Nine electrons in a three-dimensional parabolic dot

N = 9 electrons have H = Σ½(pᵢ² + rᵢ²) + ΣV(rᵢⱼ) on ℝ³, in oscillator units, with V = 0.5/r for each of 36 pair distances r. This is Hooke's atom with ω = 4 in atomic units. E is the ground-state energy.

Bounds are rounded outwards (lower ones down, upper ones up), and the constants in the tangent and Onsager bounds in the safe direction. Gaps come from the printed numbers.

Filling shells gives 2 × 1.5 + 6 × 2.5 + 1 × 3.5 = 21.5 for V = 0, of which 20 is internal. Keeping fractions x of the internal kinetic energy and y of the trap leaves 20√(xy).

Tangent: convexity in r² gives 1/r ≥ 3/(2 × 2.45) − r²/(2 × 2.45³). Over 36 pairs that uses 9 × 0.5/2.45³ ≤ 0.30600 of the trap, so E ≥ 1.5 + 20√0.69400 + 27/2.45, at least 29.18.

Pairs: give them 0.15 of the kinetic energy and 0.43 of the trap, as 0.3p²/9 + 0.43r²/18 + 0.5/r each. Its levels are certified to be at least 0.3932 if even and 0.4074 if odd, and the Young diagram [2⁴,1] allows the most even pairs, (36 − 12)/2 = 12. So E ≥ 1.5 + 20√(0.85 × 0.57) + 12 × 0.3932 + 24 × 0.4074 ≥ 29.91. Giving them everything, as Hall and Post do, yields 28.79.

Onsager: centre a countercharge 9 on the centre of mass, ρ = 0, filling a ball of radius 2.4. Its potential is at least 13.5(1 − ρ²/17.28)/2.4, and its self-energy is 48.6/2.4. Spreading each electron in a ball of radius 2.4/∛9 costs at most 0.9∛9/2.4. As field energy is positive, ΣV + 0.32553 × ½Σρᵢ² ≥ 0.5 × (30.375 − 7.021) up to rounding, so E ≥ 1.5 + 20√0.67447 + 11.677, at least 29.60.

From above, average the C(12, 1) determinants of least quanta at internal frequency Ω. By relative quanta q, with 1/r in units of √(Ω/2π):
q | pairs | ⟨1/r⟩ | product
0 | 63/8 | 2 | 15.750
1 | 177/8 | 4/3 | 29.500
2 | 33/8 | 7/6 | 4.813
3 | 15/8 | 1 | 1.875
The sum is 51.938, so the energy is 1.5 + 10(Ω + 1/Ω) + 10.360√Ω, and Ω = 0.8 gives E ≤ 31.27.

Relative to the shift 31.27 − 21.5, the gaps are 21% for the tangent, 14% for pairs and 17% for Onsager, so 29.91 ≤ E ≤ 31.27.

For other N:
N | free | tangent point | tangent bound | radius | Onsager | Ω | upper
4 | 8 | 2.2 | 9.40 | 2.25 | 9.33 | 0.87 | 9.82
8 | 18 | 2.35 | 24.15 | 2.35 | 24.41 | 0.8 | 25.82
10 | 25 | 2.5 | 34.37 | 2.45 | 35.00 | 0.79 | 36.94
18 | 53 | 2.8 | 82.04 | 2.75 | 85.58 | 0.72 | 89.76